The best order of 6 unequal ions on a ring

6 classical particles move on a circle of radius 1: 3 of kind A (charge q = 1), 1 of kind B (charge q = 2), 1 of kind C (charge q = 4) and 1 of kind D (charge q = 6). A pair at chord distance r adds qq′/r. Find the order in the ground state, and enclose its energy E₀.

Bounds, including the cost of other orders, are rounded outwards (lower ones down, upper ones up), and the closest rival's energy down and its slack up. Percentages come from the printed bounds.

Clusters first. Each pair is best off diametrically opposite, which gives AA 3 × 0.5, AB 3 × 1, AC 3 × 2, AD 3 × 3, BC 1 × 4, BD 1 × 6, CD 1 × 12. So E₀ ≥ 41.5. The sum of a triple's three such pair energies has the minimum (certified as below) AAA 1.732 (×1), AAB 2.859 (×3), AAC 5.032 (×3), AAD 7.158 (×3), ABC 7.859 (×3), ABD 11.073 (×3), ACD 18.665 (×3), BCD 24.912 (×1). Each pair lies in 4 triples, and dividing the total by 4 gives E₀ ≥ 46.14. The 15 clusters of 4, divided by 6, give 49.84. The 6 clusters of 5, divided by 4, give 53.09.

In a fixed cyclic order a pair's angle θ stays between 0 and 2π, and with r = 2 sin(θ/2) its energy has a second derivative of at least (1/8)qq′. Under shifts δ with Σqδ = 0, the pairs' Taylor terms ½ × (1/8)qq′(δ − δ′)² add up to (15/16)Σqδ², as Σq = 15. So trial angles with net torques G (per radian) bound their whole order by E ≥ E_trial − Σ (4/15)G²/q. Take AACBAD at 0, 36.7, 96.6, 169, 216, 288.3 degrees. For each later particle, a row gives the distance, the pair energy and the torque on that particle, each calculated from the angles.
A₁ | 0.6296, 1.5882048, 2.3941 | 1.4933, 2.6786736, 1.1933 | 1.9908, 1.0046251, 0.0484 | 1.9021, 0.5257311, −0.0854 | 1.1713, 5.1223802, −3.5447
A₂ | 0.9985, 4.0060567, 3.4763 | 1.8292, 1.0933656, 0.2417 | 2, 0.5000093, 0.0015 | 1.6221, 3.6988458, −1.3338
C₃ | 1.1812, 6.7727085, 4.6269 | 1.7268, 2.3164354, 0.6768 | 1.9896, 12.0628215, −0.618
B₄ | 0.7975, 2.5078428, 2.8838 | 1.7259, 6.9528544, 2.0355
A₅ | 1.1798, 5.0855971, 3.4807
particle | G | slack
A₁ | −0.0057 | 8.66×10⁻⁶
A₂ | 0.0084 | 1.88×10⁻⁵
C₃ | −0.0161 | 1.73×10⁻⁵
B₄ | −0.0023 | 7.05×10⁻⁷
A₅ | −0.004 | 4.27×10⁻⁶
D₆ | 0.0197 | 1.72×10⁻⁵
The rows' pair energies sum to 10.9196148 + 9.2982774 + 21.1519654 + 9.4606972 + 5.0855971. The minimum for AACBAD is therefore in [55.916084, 55.916152].

trial for AACBAD | lower | upper | gap/E₀
equal spacing | 47.4 | 57.3 | 18%
equilibrium rounded to 5° | 55.73 | 55.96 | 0.41%
equilibrium rounded to 1° | 55.9139 | 55.9173 | 0.0061%
equilibrium rounded to 0.1° | 55.916084 | 55.916152 | 0.00012%
Measured from the final upper bound, the cluster bounds leave 26%, 17%, 11% and 5.1%.

The closest rival, ABACAD, taken at 0, 46.2, 91.5, 151.2, 213.9, 288.1, has the torques 0.0099, −0.0145, 0.0147, −0.0022, −0.0015, −0.0064, so it can't go below its energy less its slack, 55.92506 − 0.00012 = 55.92494. Certifying all 10 orders (up to rotation and reflection) at their equilibria, in interval arithmetic, took 0.02 s.
rank | order | spacings, each to the nearest degree | E, at least
1 | AACBAD | 37, 60, 72, 47, 72, 72 | 55.916136
2 | ABACAD | 46, 45, 60, 63, 74, 72 | 55.92505
3 | AACABD | 37, 60, 60, 46, 86, 72 | 55.9502
4 | AABCAD | 36, 45, 72, 63, 74, 71 | 55.9794
5 | AABDAC | 35, 45, 85, 74, 63, 59 | 56.027
6 | AAACBD | 35, 35, 59, 74, 87, 71 | 56.058
7 | AABACD | 35, 44, 45, 60, 106, 71 | 56.200
8 | AABADC | 35, 44, 46, 72, 106, 59 | 56.214
9 | AAABCD | 35, 34, 44, 72, 106, 70 | 56.290
10 | AAABDC | 34, 34, 44, 85, 105, 58 | 56.340
The first equilibrium's energy is at most 55.916137. So 55.916136 ≤ E₀ ≤ 55.916137, and the ground state is AACBAD. Any inequivalent order costs at least 0.0089 more, about 0.016% of E₀.